Rydberg blockade on a 21-site patch of the maple-leaf lattice, at detuning Δ = 3

21 atoms sit on a triangular grid of spacing 1 (dots are empty):
   .   .   .   .   1
 .   .   2   .   3   4
   5   6   7   8   9
10  11  12   .  13  14
   .   .  15  16   .
 .   .  17  18  19   .
   .   .   .  20  21
A radius of 1.9 blockades 63 pairs. No such pair may be doubly excited. In units of half the Rabi frequency, H = −Σ σˣᵢ − Δk on the allowed configurations, where k counts excited atoms and Δ = 3. Bound the lowest energy E₀.

Bounds, including those on Hψ/ψ, ⟨k⟩ and the cliques' levels, are rounded outwards (lower ones down, upper ones up). Widths come from the printed bounds.

Keeping the blockade only inside the cliques {1,3,4,9}, {2,7}, {5,6,10,11}, {8,13,14,16}, {12,15,17}, {18,19,20,21} enlarges the space, which can only lower the energy. Each clique is then a superatom whose drive grows as √size, with lowest level −(3 + √(9 + 4×4))/2 = −4, −(3 + √(9 + 4×3))/2 > −3.792 and −(3 + √(9 + 4×2))/2 > −3.562, so E₀ ≥ −4×4 − 3.792 − 3.562 = −23.354.

Off-diagonal elements are ≤ 0, so E₀ ≥ min Hψ/ψ for any ψ > 0 (Barta). The N(k) configurations with k excitations leave at most F(k) atoms free to be excited. Take ψ = 1.11ᵏ. Then Hψ/ψ (last column) is lowest for an excited set that leaves the most free:
k | N | such a set | its free atoms | F | −k/1.11 − 3k − 1.11F ≥
0 | 1 | {} | {1…21} | 21 | −23.31
1 | 21 | {1} | {2,5,6,7,8,10…21} | 17 | −22.78
2 | 147 | {1,10} | {2,7,8,12…21} | 13 | −22.24
3 | 419 | {1,2,10} | {13…21} | 9 | −21.7
4 | 462 | {1,2,10,14} | {15,17…21} | 6 | −22.27
5 | 186 | {1,2,10,14,15} | {20,21} | 2 | −21.73
6 | 20 | {1,2,10,13,17,21} | {} | 0 | −23.41
So this ψ gives E₀ ≥ −23.41. From above, ψ = 3.6ᵏ weights the rows by N×12.96ᵏ, mostly k = 4 (7.4%), k = 5 (38.5%) and k = 6 (53.6%). The unrounded weights give ⟨k⟩ ≥ 5.451, so E₀ ≤ −(3 + 2/3.6)⟨k⟩ ≤ −19.38.

Now let ψ be any function of k. Barta gives E₀ ≥ −22.24 if every ratio r(k) = ψ(k+1)/ψ(k) has F(k)r(k) ≤ 22.24 − 3k − k/r(k−1). Rounding each down:
  r(0) = 22.24/21 → 1.059
  r(1) = (22.24 − 3 − 1/1.059)/17 → 1.076
  r(2) = (22.24 − 6 − 2/1.076)/13 → 1.106
  r(3) = (22.24 − 9 − 3/1.106)/9 → 1.169
  r(4) = (22.24 − 12 − 4/1.169)/6 → 1.136
  r(5) = (22.24 − 15 − 5/1.136)/2 → 1.419
and finally 22.24 − 18 − 6/1.419 ≈ 0.012 ≥ 0. This is a tridiagonal eigenproblem with squared off-diagonals (k+1)F(k) = 21, 34, 39, 36, 30, 12. Rayleigh's upper bound replaces F(k) by its mean (k+1)N(k+1)/N(k), giving 21, 2²×147/21 ≈ 28.0, 3²×419/147 ≈ 25.7, 4²×462/419 ≈ 17.6, 5²×186/462 ≈ 10.1, 6²×20/186 ≈ 3.87.

Or each excited atom brings its own factor:
atoms | neighbours | factor | true occupation ≈
1, 10, 21 | 1: {3,4,9} | 1.26 | 0.60
2, 14, 17 | 2: {5,6,7,8,12} | 1.69 | 0.79
4, 5, 20 | 4: {1,3,8,9,14} | 1.26 | 0.02
3, 11, 19 | 3: {1,4,7,8,9,13} | 1.2 | 0.24
6, 9, 18 | 6: {2,5,7,10,11,12} | 0.4 | 0.001
7, 13, 15 | 7: {2,3,6,8,11,12,13,15} | 1.26 | 0.09
8, 12, 16 | 8: {2,3,4,7,9,12,13,14,16} | 0.4 | 0.001
Of the 1256 configurations, none is worse than the first of these three:
  none excited, all free: −9×1.26 − 3×1.69 − 3×1.2 − 6×0.4 ≥ −22.410
  {1,5,7,14,17,19} excited, none free: −18 − 3/1.26 − 2/1.69 − 1/1.2 ≥ −22.398
  {1,7,10,14,17,19} excited, none free: −18 − 3/1.26 − 2/1.69 − 1/1.2 ≥ −22.398
So E₀ ≥ −22.410, against −23.41 with one factor.

Barta's and Rayleigh's bounds, each optimized separately, with parameters counted after symmetry and widths relative to the 2.7926 that driving provably gains below −18:
  ψ(k), from the two tridiagonal eigenvalues (6 parameters): [−22.2356, −19.4852], 98.5%
  a factor per excited atom (7 parameters): [−22.3985, −20.7303], 60%
  × a function of k (12 parameters): [−21.7105, −20.7323], 35%
  × a factor per free atom (18 parameters, 0.2 s): [−21.0055, −20.7850], 7.9%
  × pair factors at distance 2 in the blockade graph (40 parameters, 0.4 s): [−20.8980, −20.7878], 3.9%
  eigenvector (all 1256 configurations): [−20.7927, −20.7926]

Eigenvectors also give E₀ ≥ −19.4945 at Δ = 2.75 and −22.1152 at 3.25. By concavity in Δ, the ground state's ⟨k⟩ lies between 4(20.7926 − 19.4945) = 5.1924 and 4(22.1152 − 20.7926) = 5.2904. So a measurement finds one of the 20 maximum independent sets with probability ≥ ⟨k⟩ − 5 ≥ 0.1924 (numerically 0.45).